A nuclear rotor with a frozen quasiparticle at spin 25/2: bounds from sums of squares

A rigid core with rotational constants a_k = 12, 3, 4 carries a fixed angular momentum j = (0, 0, 11/2). Its energy is Σ a_k (S_k − j_k)², less the constant 121. On the 26 states of S = 25/2, with [S_x, S_y] = iS_z,
H = 12 S_x² + 3 S_y² + 4 S_z² − 44 S_z.
Bound the lowest eigenvalue E.

Bounds are rounded outwards (lower ones down, upper ones up). Gaps and percentages come from the printed numbers, unless stated otherwise.

A coherent state along the unit vector n has ⟨S_x²⟩ = 150 n_x² + 6.25, so ⟨H⟩ = 1800 n_x² + 450 n_y² + 600 n_z² − 550 n_z + 118.75. At n = (0, 0, 1), E ≤ 168.8. At the unrounded minimum the curvatures of ⟨H⟩/S are 20.00 and 236.0, so harmonic fluctuations would lower its 168.75 by (√236.0 − √20.00)²/4, to 139.10 (uncertified). With m the projection on the unrounded best n, the states m = 23/2 and 21/2 lie 128 and 249 above m = 25/2, and |⟨25/2|H|21/2⟩| ≈ 77.9. Mixing m ≥ 21/2 gives E ≤ 146.37, m ≥ 17/2 gives E ≤ 140.56, m ≥ 9/2 gives E ≤ 138.46 and m ≥ −7/2 gives E ≤ 138.34.

Berezin–Lieb. H is an integral over coherent-state projectors, which resolve the identity, of a function found by S_x → 13.5 n_x and S_x² → 13.5·14 n_x² − 6.75. So E is at least that function's minimum on the sphere. The function is 2268 n_x² + 567 n_y² + 756 n_z² − 594 n_z − 128.25. Adding −453.6 (n² − 1) and completing squares, E ≥ −128.25 + 453.6 − 297²/302.4 ≥ 33.6.

Real squares. Adding −2.3 times the Casimir S_x² + S_y² + S_z² = 168.75 gives H − 388.125 = 9.7 S_x² + 0.7 S_y² + 1.7 S_z² − 44 S_z. Completing each square, E ≥ 388.125 − 22²/1.7 ≥ 103.4. Equality would need the sharp values S_x = 0, S_y = 0 and S_z ≈ 12.9, against ΔS_x ΔS_y ≥ |⟨S_z⟩|/2 ≈ 6.45.

Complex squares are positive too, and bring in the commutators:
A = 9.7 S_x + 2.6 iS_y, A†A = 94.09 S_x² + 6.76 S_y² − 25.22 S_z,
B = 1.7 S_z − 20.7, B†B = 2.89 S_z² − 70.38 S_z + 428.49.
With −2.3 times the Casimir,
H − 388.125 = 9.7 S_x² + 0.7 S_y² + 1.7 S_z² − 44 S_z = A†A/9.7 + B†B/1.7 + r S_y² − 20.7²/1.7,
where r = 0.7 − 2.6²/9.7 ≈ 0.0031 > 0. So E ≥ 388.125 − 20.7²/1.7 ≥ 136.07.

Diagonalization gives E ≤ 138.3397, which is about 30.4 below the best coherent state's 168.75. Gaps are shares of that 30.4. The ground state's unrounded moments give ⟨A†A/9.7⟩ ≈ 0.41, ⟨B†B/1.7⟩ ≈ 1.8 and ⟨r S_y²⟩ ≈ 0.060. The harmonic estimate is too high by 2.5%. The best sums of squares of polynomials of degree d in the spin give these bounds, beside the (uncertified) moments of their dual solutions. Each row has its own certificate, which isn't printed, so d = 1 can beat the rounded squares above.
d | operators | E ≥ | gap | ⟨S_x²⟩ | ⟨S_y²⟩ | ⟨S_z²⟩ | ⟨S_z⟩ | time
1 | 4 | 136.1751 | 7.1% | 1.64 | 22.15 | 144.96 | 12.04 | 30 ms
2 | 9 | 138.3385 | 0.0039% | 1.88 | 19.50 | 147.37 | 12.10 | 80 ms
exact | – | 138.3396 | – | 1.88 | 19.50 | 147.37 | 12.10 | –

For other spins, with the linear terms multiplied by S/12.5, the energy, that scale and each method's gap are below. The row S = 25/2 uses the figures above, and the others unrounded ones.
S | E ≤ | scale | Berezin–Lieb | real squares | d = 1 | d = 2
3 | 20.2 | 6.64 | 428% | 132% | 27% | 0.13%
6 | 48.3 | 14.1 | 373% | 122% | 14% | 0.024%
25/2 | 138.4 | 30.4 | 345% | 115% | 7.1% | 0.0039%
25 | 425.5 | 62.0 | 330% | 112% | 3.7% | ≤0.01%
50 | 1449.7 | 125 | 322% | 109% | 1.9% | ≤0.01%